Blume–Emery–Griffiths model on the breathing kagome lattice, with J₁, J₂, K₁ and D

The infinite breathing kagome lattice has sites (0,0), (2,0), (0,2), repeated with periods (5,0) and (0,5), with metric R² = x² + xy + y². Each site has a spin S = 0 or ±1, and H = Σ J SᵢSⱼ + Σ K Sᵢ²Sⱼ² + Σ D Sᵢ², counting each pair once, with couplings labelled by symmetry class.

class | R² | example | pairs per site
1 | 4 | (0,0) to (2,0) | 1
2 | 9 | (−3,0) to (0,0) | 1

Bound the ground-state energy per site, E₀, for (J₁, J₂, K₁, D) = (12, 13, −10, 15), (3, −2, 1, 1), (−3, 2, 2, 1) and (3, 2, 3, −1).

With spatial averages Q = ⟨S²⟩, C = ⟨SᵢSⱼ⟩ and X = ⟨Sᵢ²Sⱼ²⟩, the energy per site is E = J₁C₁ + J₂C₂ + K₁X₁ + DQ. An inequality that holds in every state of a small cluster can be averaged over all the cluster's symmetry images. That makes it a linear constraint on these moments in any configuration, periodic or not. Below, a, b, c, … are the values on a cluster's sites, in order, and brackets give the classes of their pairs. Each step adds a constraint that the last optimum violates, and minimizes E again. The steps were picked from a wider search, with the final certificate known.

For (12, 13, −10, 15), E = 15Q + 12C₁ + 13C₂ − 10X₁. Term by term, E ≥ −35 at the moments (Q, C₁, C₂, X₁) = (0, −1, −1, 1).
On the pair a (0,0), b (2,0) [in class 1], a² + b² − 2a²b² ≥ 0 in all 3² states, so L₁ = Q − X₁ ≥ 0. It was −1 at the last optimum; now linear programming gives E ≥ −25 at (0, −1, −1, 0).
On the sites of L₁, ab + a²b² ≥ 0 in all 3² states, so L₂ = C₁ + X₁ ≥ 0. It was −1; now E ≥ −20 at (1, −1, −1, 1).
On the equilateral triangle a (0,−3), b (−3,0), c (0,0) [all pairs in class 2], ab + ac + bc ≥ −1 in all 3³ states, so L₃ = 1 + 3C₂ ≥ 0. It was −2; now E ≥ −34/3 at (1, −1, −1/3, 1).
On (0,0), (2,0), (0,2) [all pairs in class 1], 2a² + 2b² + 2c² + 3ab + 3ac + 3bc − a²b² − a²c² − b²c² ≥ 0 in all 3³ states, so L₄ = 2Q + 3C₁ − X₁ ≥ 0. It was −2; now E ≥ −13/3 at (0, 0, −1/3, 0).
On the sites of L₃, a² + b² + c² + 2ab + 2ac + 2bc ≥ 0 in all 3³ states, so L₅ = Q + 2C₂ ≥ 0. It was −2/3; now E ≥ −11/3 at (2/3, −2/9, −1/3, 2/3).
The certificate is E + 11/3 = 6L₁ + (11/3)L₃ + 4L₄ + L₅, in which no term is negative. From above, a search of periodic cells suggests S = −1 where x − y ≡ 0, 2, 10 mod 15; S = +1 for 8, 12, 13; otherwise S = 0 (9-site cell). Per cell SᵢSⱼ sums to −2 over 9 and −3 over 9 pairs, which matches the optimum, so E₀ = −11/3.
Relative to the ordering energy (a uniformly random configuration’s energy minus this one’s), 50/9 + 11/3 = 83/9, the gap went 340%, 231%, 177%, 83%, 7.2%, 0, and dropping one constraint reopens it to 25% (L₁), 20% (L₃), 83% (L₄) or 7.2% (L₅). For general couplings the multipliers are (−J₁ − 3K₁)/3 on L₁, (2J₁ + 3J₂ − 6K₁ − 6D)/9 on L₃, J₁/3 on L₄ and (3K₁ + 3D − J₁)/3 on L₅. Varying D alone, the proof holds for 14 ≤ D ≤ 41/2. Below 14 the structure is beaten by S = +1 where y ≡ 2 mod 5; otherwise S = −1 (3-site cell), with moments (1, −1/3, −1/3, 1). Above 41/2 it is beaten by S = 0 everywhere, with moments (0, 0, 0, 0).

For (3, −2, 1, 1), E = Q + 3C₁ − 2C₂ + X₁. With L₁ to L₅, E ≥ −2 at (0, 0, 1, 0).
On (−3,0), (0,0) [in class 2], the integer N = b−a has ⟨N⟩ = 0 and ⟨N²⟩ = 2Q − 2C₂, so N(N−1) ≥ 0 gives L₆ = Q − C₂ ≥ 0. It was −1, but (1, −1/2, 1, 1/2) still reaches −2.
On the sites of L₁, −a² − b² + a²b² ≥ −1 in all 3² states, so L₇ = 1 − 2Q + X₁ ≥ 0. It was −1/2; now E ≥ −4/3 at (2/3, −1/3, 2/3, 1/3).
The certificate is E + 4/3 = (1/2)L₂ + (5/6)L₄ + 2L₆ + (4/3)L₇. Take S = −1 where x − y ≡ 0 mod 3; S = +1 for 2; otherwise S = 0 (9-site cell). Per cell SᵢSⱼ sums to −3 over 9 and 6 over 9 pairs, which matches the optimum, so E₀ = −4/3.
Relative to the ordering energy, 10/9 + 4/3 = 22/9, the gap went 27%, 27%, 0, and dropping one constraint reopens it to 6.8% (L₂), 68% (L₄), 27% (L₆) or 27% (L₇). As C₂ = 2/3 + (1/2)L₂ − (1/6)L₄ − L₆ − (2/3)L₇, any configuration within ε of E₀ has 2/3 − (1/2)ε ≤ C₂ ≤ 2/3 + ε.

For (−3, 2, 2, 1), E = Q − 3C₁ + 2C₂ + 2X₁. With L₁ to L₇, E ≥ −3 at (0, 1, 0, 0).
On the sites of L₁, (a−b)(a−b−1) ≥ 0 gives L₈ = Q − C₁ ≥ 0. It was −1; now E ≥ −3/2 at (1/2, 1/2, −1/4, 0).
On the sites of L₁, −ab + a²b² ≥ 0 in all 3² states, so L₉ = −C₁ + X₁ ≥ 0. It was −1/2; now E ≥ −2/3 at (2/3, 2/3, −1/3, 2/3).
The certificate is E + 2/3 = (2/3)L₃ + L₈ + 2L₉. Take S = −1 where y ≡ 0 mod 2; otherwise S = +1 (6-site cell). Per cell SᵢSⱼ sums to 6 over 6 and −2 over 6 pairs, and the moments are (1, 1, −1/3, 1), so E₀ = −2/3.
Relative to the ordering energy, 14/9 + 2/3 = 20/9, the gap went 105%, 38%, 0, and dropping one constraint reopens it to 15% (L₃) or 38% (L₉). Dropping just L₈ costs nothing. The simpler choice of S = 0 everywhere has moments (0, 0, 0, 0), so the certificate's nonzero term is L₃ = 1, and it lies (2/3)·1 = 2/3 above the lower bound.

For (3, 2, 3, −1), E = −Q + 3C₁ + 2C₂ + 3X₁. With L₁ to L₉, E ≥ −4/3 at (2/3, −1/3, −1/3, 1/3).
The certificate is E + 4/3 = (5/2)L₂ + (2/3)L₃ + (1/6)L₄ + (2/3)L₇. Take S = −1 where x − y ≡ 2 mod 5; S = +1 for 0; otherwise S = 0 (3-site cell). Per cell SᵢSⱼ sums to −1 over 3 and −1 over 3 pairs, which matches the optimum, so E₀ = −4/3.
Relative to the ordering energy, 2/3 + 4/3 = 2, dropping one constraint reopens the gap to 33% (L₂), 17% (L₄) or 17% (L₇). Dropping just L₃ costs nothing. For general couplings the multipliers are (2K₁ + D)/2 on L₂, J₂/3 on L₃, (2J₁ − 2K₁ − D)/6 on L₄ and (J₁ − K₁ − 2D)/3 on L₇. Varying D alone, the proof holds for −6 ≤ D ≤ 0. Below −6 the structure is beaten by S = +1 where y ≡ 2 mod 5; otherwise S = −1 (3-site cell), with moments (1, −1/3, −1/3, 1).

The searches whose results were kept took 0.2 s.